Smearing bounds for a quantum plasma of four species

Point charges Z fill space on a rigid background of charge density −3/(4πr_s³), with Coulomb forces, in Hartree units. We bound the ground-state energy per particle, ε, at r_s = 0.05, 0.3, 2 and 8.

Species | Fixed share | Z | Mass | Statistics
A | 0.2 | 1 | 1 | Fermi, one flavour
B | 0.4 | 2 | 3 | Fermi, one flavour
C | 0.1 | 3 | 4 | Fermi, four flavours
D | 0.3 | 5 | 5 | Fermi, two flavours

Bounds are rounded outwards (lower ones down, upper ones up) unless marked ≈ or "about", and each species' trial energy is rounded up. Gaps come from the printed numbers.

Following Lieb and Narnhofer, smear each charge over a radius R, with a share Q(y) of it within yR. By Newton's theorem that lowers the repulsion, and with the self-energies Z²α/R added the electrostatic energy is positive. Here α = (1 + ∫₀¹Q²/y² dy)/2. The background costs ZβR²/(2r_s³) more, with β = ∫₀¹y² dQ. The best R = r_s∛(Zα/β) bounds the potential energy by −cZ^(5/3)/r_s, where c = (3/2)∛(α²β).

(a) The density ∝ (1 + 2y³)(1 − y³)/y² has Q = (28/27)y + (7/27)y⁴ − (8/27)y⁷, so Q²/y² = 784/729 + (392/729)y³ − (133/243)y⁶ − (112/729)y⁹ + (64/729)y¹². Then 2α = 1 + 784/729 + 98/729 − 19/243 − 56/3645 + 64/9477 = 138/65, and β = 28/81 + 14/81 − 56/243 = 70/243. So ∛(α/β) = 1.545 and c ≤ 1.0309.

(b) The density ∝ (1 + 2y³) has Q = (1/2)y³ + (1/2)y⁶, so Q²/y² = (1/4)y⁴ + (1/2)y⁷ + (1/4)y¹⁰. Then 2α = 1 + 1/20 + 1/16 + 1/44 = 999/880, and β = 3/10 + 3/8 = 27/40. So ∛(α/β) = 0.9439 and c ≤ 0.9021.

(c) The density ∝ (1 + 3y)(1 − y²) has Q = (20/23)y³ + (45/23)y⁴ − (12/23)y⁵ − (30/23)y⁶, so Q²/y² = (400/529)y⁴ + (1800/529)y⁵ + (1545/529)y⁶ − (2280/529)y⁷ − (2556/529)y⁸ + (720/529)y⁹ + (900/529)y¹⁰. Then 2α = 1 + 80/529 + 300/529 + 1545/3703 − 285/529 − 284/529 + 72/529 + 900/5819 = 55019/40733, and β = 12/23 + 30/23 − 60/161 − 45/46 = 153/322. So ∛(α/β) = 1.124 and c ≤ 0.9011.

The uniform ball has α = β = 3/5 and c = 9/10, the best of these. Here ⟨Z^(5/3)⟩ = 0.2 + 0.4 × 3.1748 + 0.1 × 6.2403 + 0.3 × 14.620 = 6.4800, which one radius for all would raise to ∛(⟨Z²⟩²⟨Z⟩) = ∛(10.2² × 2.8) = 6.6291. Ideal Fermi seas bound the kinetic energy by (0.2 × 0.30196 + 0.4 × 0.15978 + 0.1 × 0.018872 + 0.3 × 0.049852)/r_s² ≈ 0.14115/r_s². From above, fermions take the best of a Fermi sea, a polarized one and a polarized determinant of Gaussians on a bcc lattice. The species are either mixed but independent, or apart in neutral domains, and the table has each one's energy per particle.

r_s | 0.05 | 0.3 | 2 | 8
ε ≥, uniform balls of one radius | −62.9 | −18.32 | −2.948 | −0.7436
ε ≥, (a) | −77.2 | −20.70 | −3.305 | −0.8329
ε ≥, (b) | −60.5 | −17.92 | −2.888 | −0.7285
ε ≥, (c) | −60.4 | −17.90 | −2.885 | −0.7277
ε ≥, uniform balls with R ∝ ∛Z | −60.2 | −17.88 | −2.881 | −0.7268
A mixed | 116.0 (sea) | 2.56 (sea) | −0.044 (sea) | −0.0287 (crystal)
B mixed | 39.8 (sea) | −2.24 (sea) | −0.705 (crystal) | −0.2052 (crystal)
C mixed | −15.1 (polarized) | −6.26 (crystal) | −1.177 (crystal) | −0.3130 (crystal)
D mixed | −114.8 (crystal) | −28.76 (crystal) | −4.930 (crystal) | −1.2812 (crystal)
ε ≤, mixed | 3.2 | −9.63 | −1.887 | −0.5034
A apart | 690.1 (sea) | 17.57 (sea) | 0.150 (sea) | −0.0457 (crystal)
B apart | 110.7 (sea) | −2.01 (sea) | −0.989 (crystal) | −0.3013 (crystal)
C apart | −11.9 (sea) | −10.77 (crystal) | −2.335 (crystal) | −0.6413 (crystal)
D apart | −128.9 (crystal) | −34.53 (crystal) | −6.017 (crystal) | −1.5708 (crystal)
ε ≤, apart | 142.5 | −8.72 | −2.404 | −0.6650
best gap/(0.9⟨Z^(5/3)⟩/r_s) | 54% | 42% | 16% | 8.5%

With each species in its own neutral domain, the kinetic bound becomes about 0.52917/r_s², so ε ≥ 95.0 at r_s = 0.05. That exceeds the upper bound, so there they don't separate in that way.